Building Bazley's bound for ¹A′, ³A′ and ³A″ in CHeH⁷⁺ (isosceles triangle with apex angle 90°, R = 0.8 bohr)

Two electrons move in the continuum around fixed nuclei: He and H are each a distance R from C, at an angle of 90°, where R = 0.8. In atomic units Ĥ = h₁ + h₂ + 1/r₁₂, with h = −∇²/2 − 2/r_He − 6/r_C − 1/r_H. Energies omit the nuclear repulsion, 6/0.8 + 12/0.8 + 2/1.131 ≈ 24.268. The point group is Cs, with He at (0.63, 0, 0), C at (−0.16, −0.11, 0) and H at (−0.28, 0.68, 0). In each of the sectors ¹A′ (totally symmetric), ³A′ and ³A″ (transforming like z), the levels are E₀ ≤ E₁ ≤ …, with each multiplet counted once. Which configurations carry the lower bound on E₀?

Bounds are rounded outwards (lower ones down, upper ones up). Gaps and percentages come from the printed numbers.

The states of h below −3.2 are counted by the eigenvalues above 1 of its Birman–Schwinger kernel. Expanding that in 1518 Sturmians, with a bound on the rest, shows that eigenvalue number 15 is at most 0.927, so there are only 14: 10×a′ + 4×a″. Gaussian orbitals |i⟩ approximate those, and 10×a′ + 4×a″ more, marked °, allow for correlation. Bounds on their residuals prove h ≥ Σ eᵢ|i⟩⟨i| − 3.2(1 − P), where P projects on all 28. These are the main ones used below, with their radius about the centre of charge, their mean inverse distance from each kind of centre (which shows where they sit) and their e:

orbital | √⟨r²⟩ | ⟨1/r_He⟩ | ⟨1/r_C⟩ | ⟨1/r_H⟩ | e
1a′ | 0.344 | 1.27 | 5.99 | 1.26 | −21.777
2a′ | 0.724 | 2.52 | 1.66 | 1.04 | −9.614
3a′ | 0.794 | 1.09 | 1.63 | 1.89 | −8.221
1a″ | 0.805 | 1.11 | 1.65 | 1.05 | −7.601
4a′ | 1.0 | 0.85 | 1.65 | 0.89 | −6.953
5a′ | 1.1 | 1.34 | 1.16 | 1.00 | −4.972
2a″ | 1.3 | 0.99 | 0.93 | 0.75 | −4.347
7a′ | 1.4 | 0.90 | 0.94 | 0.92 | −4.324
8a′ | 1.5 | 0.88 | 0.86 | 0.73 | −4.189
3a″ | 1.4 | 0.76 | 0.89 | 0.91 | −4.159
4a″ | 1.8 | 0.64 | 0.81 | 0.63 | −3.733
10a′ | 2.0 | 0.52 | 0.80 | 0.55 | −3.464
11a′° | 1.4 | 1.32 | 1.15 | 0.92 | −2.312
5a″° | 1.5 | 0.79 | 1.32 | 0.82 | −1.611
13a′° | 1.3 | 1.66 | 1.45 | 0.99 | −1.403
16a′° | 1.3 | 1.63 | 1.42 | 0.91 | −0.993
19a′° | 0.60 | 2.19 | 4.30 | 1.21 | 5.806
8a″° | 0.60 | 1.29 | 3.79 | 1.18 | 6.065
20a′° | 0.57 | 1.18 | 7.72 | 1.18 | 12.008

Without repulsion a configuration has its bare energy, the sum of its e. A state with an electron outside P is only known to lie above −21.777 − 3.2 = −24.977, a ceiling on every bound from these orbitals. Bazley's projection restores part of the repulsion: by Cauchy–Schwarz, 1/r₁₂ is at least the operator that is (Q r₁₂ Q)⁻¹ on a set Q of configurations and 0 elsewhere, so that replacement lowers every level. A bound is set either by an eigenvalue of the matrix inside Q or by something left outside. Q starts from the lowest configuration. Each later step adds the lowest one outside if that holds the bound down, and otherwise the one that gains most at that step. The first few give a certificate: with their bare energies D on a diagonal and a rounded matrix M ≥ Q r₁₂ Q, completing squares in D + M⁻¹ − x leaves as many negative ones as there are eigenvalues below x. That is done with the exact M⁻¹ and shown rounded, without terms under 0.0005, and rounding M and x can leave it a little below the table's row for the same configurations. The conclusions use each table's last row, and not these short certificates.

¹A′ has 20·21/2 (a′⊗a′) + 8·9/2 (a″⊗a″) = 246 configurations. From above, 128 correlated Gaussians give −39.9667, which leaves 3.5873 to recover from bare (1a′)².

added to Q | its bare energy | bound set by | E₀ ≥ | recovered
(1a′)² | −21.777 − 21.777 = −43.554 | Q's matrix | −40.821 | 76.2%
1a′ 4a′ | −21.777 − 6.953 = −28.730 | Q's matrix | −40.763 | 77.8%
1a′ 20a′° | −21.777 + 12.008 = −9.769 | Q's matrix | −40.708 | 79.3%
1a′ 2a′ | −21.777 − 9.614 = −31.391 | Q's matrix | −40.664 | 80.6%
1a′ 13a′° | −21.777 − 1.403 = −23.180 | Q's matrix | −40.641 | 81.2%
1a′ 10a′ | −21.777 − 3.464 = −25.241 | Q's matrix | −40.612 | 82.0%
1a′ 16a′° | −21.777 − 0.993 = −22.770 | Q's matrix | −40.582 | 82.8%
all 246 |  | Q's matrix | −40.241 | 92.4%

For the first three, with x = −40.718:

rows of M | rows of M⁻¹, to four decimals | diagonal of D + M⁻¹ − x
0.367  −0.086  −0.050 | 2.8480  0.3100  0.3714 | 0.0120
−0.086  0.880  −0.075 | 0.3100  1.1866  0.2343 | 13.1746
−0.050  −0.075  0.446 | 0.3714  0.2343  2.3232 | 33.2722

The quadratic form is about 33.272(v₃ + 0.011v₁ + 0.007v₂)² + 13.173(v₂ + 0.023v₁)² + 0.0007v₁². Outside Q nothing is below 1a′ 2a′ at −31.391, so E₀ ≥ −40.718, against the table's −40.708.

³A′ has 20·19/2 (a′⊗a′) + 8·7/2 (a″⊗a″) = 218 configurations. From above, 256 correlated Gaussians give −30.0426, which leaves 1.3484 to recover from bare 1a′ 2a′.

added to Q | its bare energy | bound set by | E₀ ≥ | recovered
1a′ 2a′ | −21.777 − 9.614 = −31.391 | Q's matrix | −30.202 | 88.2%
1a′ 7a′ | −21.777 − 4.324 = −26.101 | Q's matrix | −30.186 | 89.4%
1a′ 13a′° | −21.777 − 1.403 = −23.180 | Q's matrix | −30.174 | 90.3%
1a′ 5a′ | −21.777 − 4.972 = −26.749 | Q's matrix | −30.166 | 90.8%
1a′ 11a′° | −21.777 − 2.312 = −24.089 | Q's matrix | −30.154 | 91.7%
1a′ 8a′ | −21.777 − 4.189 = −25.966 | Q's matrix | −30.144 | 92.5%
1a′ 19a′° | −21.777 + 5.806 = −15.971 | Q's matrix | −30.135 | 93.1%
all 218 |  | Q's matrix | −30.060 | 98.7%

For the first three, with x = −30.177:

rows of M | rows of M⁻¹, to four decimals | diagonal of D + M⁻¹ − x
0.842  −0.133  −0.076 | 1.2205  0.1401  0.1193 | 0.0065
−0.133  1.412  −0.297 | 0.1401  0.7659  0.2115 | 4.8419
−0.076  −0.297  1.126 | 0.1193  0.2115  0.9519 | 7.9489

The quadratic form is about 7.949(v₃ + 0.015v₁ + 0.027v₂)² + 4.836(v₂ + 0.028v₁)² + 0.0009v₁². Outside Q nothing is below 1a′ 3a′ at −29.998, so E₀ ≥ −30.177, against the table's −30.174.

³A″ has 20·8 (a′⊗a″) = 160 configurations. From above, 256 correlated Gaussians give −27.9626, which leaves 1.4154 to recover from bare 1a′ 1a″.

added to Q | its bare energy | bound set by | E₀ ≥ | recovered
1a′ 1a″ | −21.777 − 7.601 = −29.378 | Q's matrix | −28.150 | 86.8%
1a′ 4a″ | −21.777 − 3.733 = −25.510 | Q's matrix | −28.116 | 89.2%
1a′ 5a″° | −21.777 − 1.611 = −23.388 | Q's matrix | −28.087 | 91.2%
1a′ 8a″° | −21.777 + 6.065 = −15.712 | Q's matrix | −28.073 | 92.2%
1a′ 2a″ | −21.777 − 4.347 = −26.124 | Q's matrix | −28.060 | 93.1%
1a″ 4a′ | −7.601 − 6.953 = −14.554 | Q's matrix | −28.052 | 93.7%
1a′ 3a″ | −21.777 − 4.159 = −25.936 | Q's matrix | −28.048 | 94.0%
all 160 |  | Q's matrix | −27.983 | 98.6%

For the first three, with x = −28.089:

rows of M | rows of M⁻¹, to four decimals | diagonal of D + M⁻¹ − x
0.815  −0.211  −0.118 | 1.3094  0.2131  0.1882 | 0.0204
−0.211  1.661  −0.413 | 0.2131  0.6888  0.2402 | 3.2678
−0.118  −0.413  1.289 | 0.1882  0.2402  0.8700 | 5.5710

The quadratic form is about 5.571(v₃ + 0.034v₁ + 0.043v₂)² + 3.257(v₂ + 0.063v₁)² + 0.0012v₁². Outside Q nothing is below 1a′ 2a″ at −26.124, so E₀ ≥ −28.089, against the table's −28.087.

Taking out of the full Q every configuration with an orbital of one symmetry lowers the bounds by:

orbitals | ¹A′ | ³A′ | ³A″
a′ | 3.313 (to bare (1a′)²) | 1.331 (to bare 1a′ 2a′) | 1.395 (to bare 1a′ 1a″)
a″ | 0.054 | 0.006 | 1.395 (to bare 1a′ 1a″)

The full bounds took 13 s. In the vector that attains each (uncertified), the slack comes from the projected repulsion and from replacing h by e. Those two parts reach from the unrounded bound up to that vector's own true energy, and so need not add up to the gap to the Gaussians' upper bound. That gap is also given relative to the ionization energy (the ion's ground energy, from a separate trial function, less this level's upper bound: −21.774 + 39.966 = 18.192 for ¹A′, −21.774 + 30.042 = 8.268 for ³A′, −21.774 + 27.962 = 6.188 for ³A″).

sector | leading weights | true − projected repulsion | ⟨h₁ + h₂⟩ − bare | gap
¹A′ | (1a′)² 0.994, 1a′ 2a′ 0.0015, 1a′ 4a′ 0.0014 | 3.4964 − 3.2192 = 0.2772 | 0.0145 | 0.2743 (1.5%)
³A′ | 1a′ 2a′ 0.994, 1a′ 5a′ 0.0012, 1a′ 7a′ 0.0011 | 1.3101 − 1.2990 = 0.0111 | 0.0076 | 0.0174 (0.21%)
³A″ | 1a′ 1a″ 0.988, 1a′ 4a″ 0.0063, 1a′ 2a″ 0.0020 | 1.3578 − 1.3425 = 0.0153 | 0.0073 | 0.0204 (0.33%)